Ground-state bootstrap of a double well coupled to a harmonic mode

On the whole of ℝ², with ħ = 1, H = ½(p_x² + p_y²) + V and
  V = 0.25(x² − 3)² + (y − x)².
Bound the ground energy E₀ on both sides.

Bounds, including derived ones, are rounded outwards (lower ones down, upper ones up). Widths, growth factors and percentages come from the printed numbers, and keep two significant digits.

Expanded, V = 0.25x⁴ − 0.5x² − 2xy + y² + 2.25. The ground state is invariant under (x, y) → (−x, −y). The partial derivatives of V are
  V_x = x³ − x − 2y
  V_y = −2x + 2y
Stationarity, ⟨[H, O]⟩ = 0, gives
  O = xp_x: ⟨p_x²⟩ = ⟨x⁴⟩ − ⟨x²⟩ − 2⟨xy⟩
  O = yp_y: ⟨p_y²⟩ = −2⟨xy⟩ + 2⟨y²⟩
  O = xp_y − yp_x: −⟨x³y⟩ − 2⟨x²⟩ + 3⟨xy⟩ + 2⟨y²⟩ = 0
So E₀ = ⟨ε⟩, with ε = 0.75x⁴ − x² − 4xy + 2y² + 2.25.

Every state has ⟨O†O⟩ ≥ 0, and the ground state also has ⟨O†[H, O]⟩ ≥ 0, as O cannot lower its energy. For O = ∂_x + W, with a polynomial W, these are ⟨P⟩ ≥ 0 and ⟨N⟩ ≥ 0, where
  P = xV_x + W² − W_x, N = ½V_xx − 2WV_x + 0.5|∇W|², and likewise in the other variables.

From below:
  O = ∂_x + x − y: P₁ = x⁴ − 4xy + y² − 1
  O = ∂_y − x + y: P₂ = x² − 4xy + 3y² − 1
  ε − 0.5P₁ − 0.5P₂ = 0.25x⁴ − 1.5x² + 3.25
This equals 0.96 + vᵀGv, where the positive pivots of G's Gaussian elimination show that it is a sum of squares:
  v = (x², 1), G = [0.25, −0.75; −0.75, 2.29], pivots ≈ 0.25, 0.040
Hence E₀ ≥ 0.96.

From above:
  O = ∂_x + 2.25x − 1.05y − 0.244x³: P₃ = 0.059536x⁶ − 0.098x⁴ + 0.5124x³y + 4.7945x² − 6.725xy + 1.1025y² − 2.25
  O = ∂_x + 1.32x − 0.412y + 0.039x³: N₄ = −0.078x⁶ − 2.5551555x⁴ + 0.98x³y + 4.29444x² + 4.456xy − 1.648y² + 0.456072
  O = ∂_y − 1.05x + 1.16y + 0.001x³: P₅ = 0.000001x⁶ − 0.0021x⁴ + 0.00232x³y + 1.1025x² − 4.436xy + 3.3456y² − 1.16
  O = ∂_y − 0.403x + 1.35y − 0.003x³: N₆ = −0.0119595x⁴ + 0.012x³y − 1.608373x² + 7.012xy − 5.4y² + 1.9924545
  −ε − 0.006P₃ − 0.33N₄ − 0.034P₅ − 0.5N₆ = 0.02538275x⁶ + 0.099840465x⁴ − 0.33255328x³y + 0.3207693x² − 0.785306xy + 1.1234746y² − 3.34379101
This equals −3.34379101 + vᵀGv:
  v = (x³, y, x), G = [0.02538275, −0.16627664, 0.0499202325; −0.16627664, 1.1234746, −0.392653; 0.0499202325, −0.392653, 0.3207693], pivots ≈ 0.025, 0.034, 0.097
Hence E₀ ≤ 3.34379101.

Give weight 1 to x and weight 2 to y and each momentum. Both conditions, for all O up to a total weight, and stationarity, for products of two such O, form a semidefinite program in the moments. Its least and greatest ⟨H⟩ bound E₀, and its duals are checked exactly. The width between the bounds is relative to the zero-point energy, E₀ − min V ≈ 1.96.

constraints | free moments | lower | upper | width | seconds
⟨V⟩ with position moments only | 4 | 0 | none | — | 0.02
weight 2, without ⟨O†[H, O]⟩ ≥ 0 | 4 | 1.02 | none | — | 0.02
weight 2 (6 operators) | 4 | 1.02 | 2.58 | 0.80 | 0.04
weight 3 (10 operators) | 8 | 1.81 | 2.58 | 0.39 | 0.07
weight 4 (20 operators) | 13 | 1.9545 | 2.008 | 0.027 | 0.1
weight 5 (30 operators) | 22 | 1.96028 | 1.972 | 0.0060 | 0.2
weight 6 (50 operators) | 29 | 1.9611354 | 1.961227 | 4.7×10⁻⁵ | 1
weight 7 (70 operators) | 45 | 1.96113820 | 1.96113881 | 3.1×10⁻⁷ | 3

Trial states give E₀ ≤ 2.058 (Hartree product) and E₀ ≤ 1.96113830 (60 oscillator states a variable). The bootstrap's upper bound passes the first at weight 4.

With constraints left out at weight 6, each bound's distance from the opposite end of the best interval, [1.96113820, 1.96113830], grows by the factor in brackets:

restriction | lower | upper
momenta appear in no product | 1.80 (×56000) | 2.47 (×5700)
no product of two momenta | 1.9596 (×530) | 2.007 (×520)
no O above weight 2 mixes variables | 1.9567 (×1500) | 2.003 (×470)
⟨O†O⟩ only without momenta | 1.9611330 (×1.8) | 1.9669 (×65)
no O of weight 6 acts on x | 1.961075 (×22) | 1.9711 (×110)

The same constraints bound other means. The further columns are uncertified.

mean of | certified at weight 6 | a loose optimum at weight 2, without ⟨O†[H, O]⟩ ≥ 0 | Hartree product state
x² | [2.48921, 2.48969] | 3.015 | 2.61
y² | [2.65289, 2.65358] | 3.04 | 2.77
xy | [2.33837, 2.33897] | 2.78 | 2.41
x⁴ | [8.3307, 8.3329] | 9.090 | 8.72
p_x² | [1.16479, 1.16523] | 0.52 | 1.28

The loose optimum has ⟨x⁴⟩/⟨x²⟩² = 1.00, as if |x| took a single value, while the true ratio is in [1.343, 1.345]. The covariance of x and y is in [2.33837, 2.33897], so they are correlated. A Gaussian with variances 0.19 and 0.35, centred at (1.6, 1.6), gives E₀ ≤ 2.076, above the best upper bound by 5.9% of the zero-point energy.